Is there a complete gap above band 6 of a hexagonal lattice with plane group p6mm?

An atom in the infinite continuum has H = −∇² + V with

V = 1.5 [cos x + cos y + cos(x − y)] + 0.4 [cos 3x + cos 3y + cos(3x − 3y)].

The coordinates are the phases bᵢ·r of the cell's reciprocal basis, so ∇² = ∂x² + ∂x∂y + ∂y², with energies in units of ħ²b₁²/2m. Reciprocal vectors G = (h, j) have integer entries, and |G|² = h² + hj + j². Bound Δ = min E₇(k) − max E₆(k), over the whole Brillouin zone of the primitive cell.

Bounds are rounded outwards (lower ones down, upper ones up), and squared distances are rounded up. Percentages and bounds on Δ come from the printed numbers, unless marked “before rounding” or “by slope”.

Term by term V ≥ −(1.5×3 + 0.4×3) = −5.7, and subdividing the cell proves V ≥ v = −2.31.

Symmetry and time reversal leave 1/12 of the zone, a triangle with corners Γ = (0, 0), M = (1/2, 0) and K = (1/3, 1/3), where |k|² ≤ 1/3. Plane waves up to a cutoff give upper bounds. On the rest H(k) ≥ d(G) = (|G| − |k|max)² − 2.31. If every d exceeds 2, subtracting Σ V|G⟩⟨G|V/(d − 2) over them (Schur) gives a lower matrix, whose levels below 2 are lower bounds at every k. Where a coarse search puts the edges, the two matrices give:

G² up to | waves | least d | E₆ at K | E₇ at K
3 | 13 | (√4 − 0.577)² − 2.31 ≈ −0.3 | ≤ 1.564, no lower bound | ≤ 1.999, no lower bound
4 | 19 | (√7 − 0.577)² − 2.31 ≈ 1.97 | ≤ 1.187, no lower bound | ≤ 1.619, no lower bound
13 | 55 | (√16 − 0.577)² − 2.31 ≈ 9.4 | [1.0666, 1.0743] | [1.4268, 1.4324]
27 | 97 | (√28 − 0.577)² − 2.31 ≈ 19.9 | [1.06942, 1.06963] | [1.42883, 1.42911]
49 | 187 | (√52 − 0.577)² − 2.31 ≈ 41.7 | [1.069457, 1.069458] | [1.428898, 1.428899]

With 187 waves, the symmetry points and corners show that Δ ≤ 1.429 − 1.069 = 0.36:

k | levels for V = 0 | lower bands, roughly | E₆ | E₇
Γ | 0, 1 (×6) | −1.13, −0.58, −0.14, −0.14, 0.79 | [0.785, 0.786] | [1.898, 1.899]
M | 1/4 (×2), 3/4 (×2), 7/4 (×4) | −1.01, −0.86, −0.17, 0.23, 0.65 | [0.974, 0.975] | [1.500, 1.501]
K | 1/3 (×3), 4/3 (×3), 7/3 (×6) | −0.95, −0.95, −0.18, 0.43, 0.43 | [1.069, 1.070] | [1.428, 1.429]

In between, use that H(k) − |k|² is affine in k. Cut the domain into six cells and freeze the six lowest states of each centre. Their top Ritz value is at least E₆ and convex in k, so the corners prove E₆ ≤ 1.139:

corners | top Ritz value there
Γ, M, (1/6, 1/6) | 0.988, 1.120, 0.925
(1/6, 1/6), (1/3, 1/12), (1/4, 1/4) | 0.917, 0.975, 1.032
(1/4, 1/4), (1/3, 1/12), (1/3, 5/24) | 1.028, 0.977, 1.038
(1/4, 1/4), (1/3, 5/24), K | 1.030, 1.040, 1.108
(1/3, 1/12), (5/12, 1/6), K | 1.010, 1.035, 1.139
(1/3, 1/12), M, (5/12, 1/6) | 0.979, 0.998, 1.048

For E₇, cut the domain afresh, and in each cell add to the lower matrix a large multiple of the projector on the centre's six lowest states. That has rank six, so the least eigenvalue μ is still at most E₇. For any point c, μ − |k − c|² is concave in k, so its least value at the corners bounds the whole cell. With rounded entries this gives E₇ ≥ 1.392:

corners | μ there | c | squared distance to c | least difference
Γ, (1/4, 0), (1/6, 1/6) | 1.824, 1.673, 1.585 | (1/6, 1/6) | 0.084, 0.021, 0 | 1.585
(1/6, 1/6), (1/3, 1/12), (1/4, 1/4) | 1.603, 1.529, 1.456 | (1/4, 1/4) | 0.021, 0.021, 0 | 1.456
(1/4, 0), M, (1/6, 1/6) | 1.665, 1.394, 1.609 | M | 0.063, 0, 0.084 | 1.394
(1/4, 1/4), (1/3, 1/12), K | 1.469, 1.511, 1.392 | K | 0.021, 0.063, 0 | 1.392
(1/3, 1/12), (5/12, 1/6), K | 1.496, 1.453, 1.401 | K | 0.063, 0.021, 0 | 1.401
(1/3, 1/12), M, (5/12, 1/6) | 1.508, 1.491, 1.447 | (5/12, 1/6) | 0.021, 0.021, 0 | 1.447

Conversely, E₆ ≥ 1.06945716 at K and E₇ ≤ 1.42889858 there too, so Δ ≤ 0.35944142. The slack is the distance to that, as a share of its size. Now bisect the worst cell repeatedly, each half keeping its parent's bound if that is better. Here the corner values and distances aren't rounded. For comparison, the last column uses only that √(E + 2.31) has slope at most 1 in k, with at least as many cells.

cells | max E₆ ≤ | min E₇ ≥ | Δ ≥ | slack | time | Δ ≥, by slope
1 + 1 | 1.277 | 1.274 | −0.003 | 101% | 22 ms | −1.991
6 + 6 | 1.139 | 1.392 | 0.253 | 30% | 0.2 s | −0.647
24 + 24 | 1.06962 | 1.42877 | 0.35915 | 0.081% | 0.6 s | −0.025
100 + 100 | 1.06945741 | 1.42889841 | 0.35944100 | 0.00012% | 2.6 s | 0.228

So 0.35944100 ≤ Δ ≤ 0.35944142, and the gap is complete. Before rounding, the cutoff's uncertainty in the two levels behind the upper bound makes up nearly all of this interval. Discarding the cells whose bounds rule them out puts the maximum within 0.00057 of K and the minimum within 0.00057 of K, up to symmetry.

The same proof at other depths gives:

V scaled by | max E₆ | min E₇ | Δ
0.25 | [1.709, 1.713] | [1.428, 1.429] | [−0.285, −0.280]
0.5 | [1.595, 1.598] | [1.592, 1.596] | [−0.006, 0.001]
0.75 | [1.430, 1.431] | [1.495, 1.496] | [0.064, 0.066]
1 | [1.06945716, 1.06945741] | [1.42889841, 1.42889858] | [0.35944100, 0.35944142]

The gap opens between 0.25 and 0.75 times this depth.